The scattering parameter of the finite-range potential (1 − √r)/√r in the d wave, bounded by its Born series

In the continuum in three dimensions, H = −∇² + g v(r) (ħ = 1, mass ½), with v(r) = (1 − √r)/√r for r < 1 and v = 0 beyond. At zero energy and ℓ = 2 the radial function R approaches r² − a/r³. How tightly do N Born terms confine a at g = −72 and g = 250, and what changes with ℓ = 3?

Bounds are rounded outwards (lower ones down, upper ones up), as is the limit on the eigenvalues x, but coefficients in formulas go to the nearest. Percentages, except shares of μ, come from the printed numbers.

Expand R/r² = Σ(−g)ⁿfₙ from the free solution f₀ = 1. Later orders are bounded and solve −fₙ₊₁″ − 6fₙ₊₁′/r = v fₙ with fₙ₊₁′(1) = −5fₙ₊₁(1). Then a = m₀g − m₁g² + m₂g³ − …, with mₙ = fₙ₊₁(1).

v f₀ = 1/√r − 1
f₁ = 1/30 − 4r^(3/2)/39 + r²/14
m₀ = 1/455 ≈ 0.002197802
v f₁ = 1/(30√r) − 1/30 − 4r/39 + 95r^(3/2)/546 − r²/14
f₂ = 739/1146600 − 2r^(3/2)/585 + r²/420 + r³/234 − 190r^(7/2)/32487 + r⁴/504
m₁ = 11/696150 ≈ 0.00001580119
m₂ ≈ 1.475096×10⁻⁷, m₃ ≈ 1.512975×10⁻⁹, m₄ ≈ 1.614970×10⁻¹¹, m₅ ≈ 1.755650×10⁻¹³, m₆ ≈ 1.925370×10⁻¹⁵

These are moments of a positive measure μ on the eigenvalues x of the Birman–Schwinger kernel K = √v (−∇²)⁻¹ √v, and a = ∫ g dμ/(1 + gx). Here Tr K = 1/30 ≈ 0.033333 and Tr K² = 17/95550 ≈ 0.00017792, which exceeds each x², so 0 < x < 1/74. For g > −74, Jensen's inequality for dμ shows that (g/455)/(1 + 11g/1530) is below a for repulsion and above it for attraction. For x dμ it gives a ≤ g/455 − (11g²/696150)/(1 + 0.00933534g). For (1 − 74x)dμ, whose mean is (m₁ − 74m₂)/(m₀ − 74m₁) ≈ 0.00475004, it gives a ≥ 0.00158600g/(1 + 0.00475004g) + 0.000611806g/(1 + g/74). With m₀m₂ − m₁² ≈ 7.4519×10⁻¹¹, m₀m₃ − m₁m₂ ≈ 9.9439×10⁻¹³ and m₁m₃ − m₂² ≈ 2.1477×10⁻¹⁵, the two-point Gauss rule sharpens the first formula to (g/455 + 0.0000135266g²)/(1 + 0.0133441g + 0.0000288213g²). Decimals are shown rounded, while these formulas, the Born sums and the bounds use unrounded ones. The tables use such rules for N moments, fixing nodes at the ends of the range as needed (Radau, Lobatto), and gaps are relative to a as found by direct integration.

At g = −72 the sector has no bound state, since 72 < 74:
N | Born sum | lower | upper | gap
1 | −0.1582 | −5.86 | −0.158 | 1170%
2 | −0.2402 | −3.19 | −0.328 | 589%
3 | −0.2952 | −1.81 | −0.408 | 289%
4 | −0.3359 | −1.274 | −0.467 | 166%
5 | −0.3671 | −0.791 | −0.4814 | 64%
6 | −0.3916 | −0.582 | −0.48539 | 20%
7 | −0.4109 | −0.500 | −0.485843 | 2.9%
Direct integration (uncertified) gives −0.485914, so the four-term sum misses by 31% and the Gauss rule by 3.9%.

At g = 250 the series diverges, its radius being below m₀/m₁ ≈ 139.1:
N | Born sum | lower | upper | gap
1 | 0.5495 | 0.125 | 0.550 | 184%
2 | −0.4381 | 0.196 | 0.324 | 56%
3 | 1.867 | 0.216 | 0.254 | 16%
4 | −4.043 | 0.2272 | 0.2404 | 5.7%
5 | 11.73 | 0.2286 | 0.2319 | 1.4%
6 | −31.13 | 0.23029 | 0.23126 | 0.42%
7 | 86.38 | 0.23036 | 0.230534 | 0.075%
Direct integration (uncertified) gives 0.230481, so the upper bound has 75% of the slack at N = 4.

With ℓ = 3, R approaches r³ − a/r⁴, R/r³ = Σ(−g)ⁿfₙ, f₀ = 1 and −fₙ₊₁″ − 8fₙ₊₁′/r = v fₙ with fₙ₊₁′(1) = −7fₙ₊₁(1):
v f₀ = 1/√r − 1
f₁ = 1/42 − 4r^(3/2)/51 + r²/18
m₀ = 1/1071 ≈ 0.0009337068
v f₁ = 1/(42√r) − 1/42 − 4r/51 + 41r^(3/2)/306 − r²/18
f₂ = 19/59976 − 2r^(3/2)/1071 + r²/756 + 2r³/765 − 82r^(7/2)/22491 + r⁴/792
m₁ = 4/1237005 ≈ 3.233617×10⁻⁶
m₂ = 410/26408324943, m₃ ≈ 8.504530×10⁻¹¹
Now Tr K = 1/42 ≈ 0.023810 and Tr K² = 1/14994 ≈ 0.000066693, so 0 < x < 1/122. For g > −122, 0.000773695g/(1 + 0.00248424g) + 0.000160012g/(1 + g/122) ≤ a ≤ g/1071 − (4g²/1237005)/(1 + 1025g/213486). At g = −72 that is −0.0960 ≤ a ≤ −0.09284, around the integrated −0.09378, a gap of 3.4% instead of 289%. The Gauss rule (g/1071 + 3.51608×10⁻⁶ g²)/(1 + 0.00722893g + 8.40754×10⁻⁶ g²) gives a ≤ −0.09367. Numerically, the largest x is 1/159.5 instead of 1/90.40, and its share of μ 31% instead of 47%.